Stretching zero-point energy of 1-fluoroaziridine

Consider the 4 bonds to hydrogen of 1-fluoroaziridine (SMILES FN1CC1), leaving out all other motion: 1 and 2 are C–H (1.093 Å, a = 1.92 Å⁻¹); 3 and 4 are C–H (1.094 Å, a = 1.93 Å⁻¹). With Δrᵢ a bond's extension and aᵢ its Morse parameter, let xᵢ = aᵢΔrᵢ ∈ ℝ, pᵢ = −i∂/∂xᵢ and yᵢ = 1 − exp(−xᵢ). Wilson's kinetic matrix and B3LYP/def2-SVP force constants, rounded and without couplings under 0.4%, give symmetric matrices g and f. In cm⁻¹, H = p·gp + y·fy, with

p·gp = 66.8(p₁² + p₂²) + 67.5(p₃² + p₄²) − 4.5(p₁p₃ + p₂p₄),
y·fy = 38200(y₁² + y₂²) + 37400(y₃² + y₄²).

Bound its lowest eigenvalue E. All claims are about this model, not about experiment.

Bounds, including any figure marked "at least", are rounded outwards (lower ones down, upper ones up); within lower bounds, ε and d·η/2 are rounded up, and the bonds' energies down, while the full N is shrunk slightly. The percentages below come from the printed numbers.

Uncoupled, each bond would be a Morse oscillator with energy √(gᵢᵢfᵢᵢ) − gᵢᵢ/4, in all 2·1580.7229 + 2·1571.9925 = 6305.4308. Since |2gᵢⱼpᵢpⱼ| ≤ ε(gᵢᵢpᵢ² + gⱼⱼpⱼ²) for ε = |gᵢⱼ|/√(gᵢᵢgⱼⱼ), and likewise for f, paying for the cross terms leaves the shares (0.966, 0.966, 0.966, 0.966) of the gᵢᵢ and (1, 1, 1, 1) of the fᵢᵢ. So E ≥ 2·1553.89 + 2·1545.32 = 6198.42, and with one quantum in bond 3 the next level is at least 9191.25.

Completing a square with any vector field F(x) gives p·gp ≥ div F − F·g⁻¹F. Take F = N(y − η) for a matrix N with diagonal d, so that div F = Σdᵢ(1 − yᵢ), and put η = f⁻¹d/2. What remains is a quadratic form, and

E ≥ tr N − d·η/2 whenever f − Nᵀg⁻¹N ⪰ 0.

For N = diag(1570.5, 1570.5, 1561.9, 1561.9) that matrix has the pivots 1240, 1240, 2.56, 2.56, and E ≥ 6264.8 − 64.90. The choice N = √(gf) makes the matrix vanish. Its trace is half the sum of the harmonic frequencies 3131.8, 3131.8, 3239.9, 3239.9, which before their rounding is at least 6371.6862. It has d = (1597.20, 1597.20, 1588.64, 1588.64) and η = (0.0209, 0.0209, 0.0212, 0.0212), whose unrounded values give d·η/2 ≤ 67.1312. A rounded version that passes the test exactly is N = [1597.19, 0, −26.41, 0; 0, 1597.19, 0, −26.41; −26.98, 0, 1588.64, 0; 0, −26.98, 0, 1588.64], which gives 6304.529.

From above, take the product of exp(−bᵢ(1 − mᵢ)xᵢ + bᵢyᵢ), with b = (23.91, 23.91, 23.54, 23.54) and means ⟨y⟩ = m = (0.0209, 0.0209, 0.0212, 0.0212). Its energy is 3119.071 (kinetic) + 3119.370 (variances) + 66.990 (m·fm). Ritz's method multiplies it by polynomials in y. Each distance below is to the best opposite bound, 6304.561391 or 6304.561392, relative to the anharmonic correction 67.1312.

method | bound | distance | time
N diagonal | ≥ 6199.90 | 156% | 20 ms
N on bonds that meet (8 entries) | ≥ 6304.5550 | 0.0095% | 20 ms
N full (16 entries) | ≥ 6304.5550 | 0.0095% | 3 ms
degree 0 (1 function) | ≤ 6305.44 | 1.3% | 20 ms
degree 2 (15 functions) | ≤ 6304.574 | 0.019% | 20 ms
degree 4 (70 functions) | ≤ 6304.561403 | 1.8×10⁻⁵% | 20 ms
degree 6 (210 functions) | ≤ 6304.561392 | 1.5×10⁻⁶% | 40 ms

Temple's inequality, with the variance 0.0007812 at degree 6 and the next level's bound 9191.25, gives E ≥ 6304.561391. That beats the full N. So 6304.561391 ≤ E ≤ 6304.561392 for 1-fluoroaziridine, and the uncoupled value is too high by at least 0.86.

Forcing some entries of N to zero, and maximizing its trace again, shows what the 4 kinds of pair with the largest |NᵢⱼNⱼᵢ| are worth; the loss is the fall in the lower bound. Couplings are relative to the geometric mean of the diagonal, and the correlation of the y's is the Ritz state's.

pairs | bonds | in g | in f | correlation | loss
(1,3) (2,4) | C–H, C–H | −0.034 | 0 | −0.017 | 100
(1,2) | C–H, C–H | 0 | 0 | 0.000 | <0.3
(1,4) (2,3) | C–H, C–H | 0 | 0 | −1×10⁻¹¹ | <0.3
(3,4) | C–H, C–H | 0 | 0 | −1×10⁻¹¹ | <0.3

For other masses, recalculate the full N, and the Ritz value at degree 6 with b and m adapted to the new g. A deuteron on bond 1 makes g₁₁ = 35.99 and 5887.1080 ≤ E ≤ 5887.1155. A deuteron on bond 3 makes g₃₃ = 36.37 and 5889.5101 ≤ E ≤ 5889.5175. In this model deuterium therefore prefers bond 1 (C–H), by at least 2.3 cm⁻¹.

Gaps and ratios use the printed bounds unless stated. Intermediate decimals and uncertified values are each rounded from full precision. The final lower bound is from Temple's inequality. The rounded N that is printed proves less.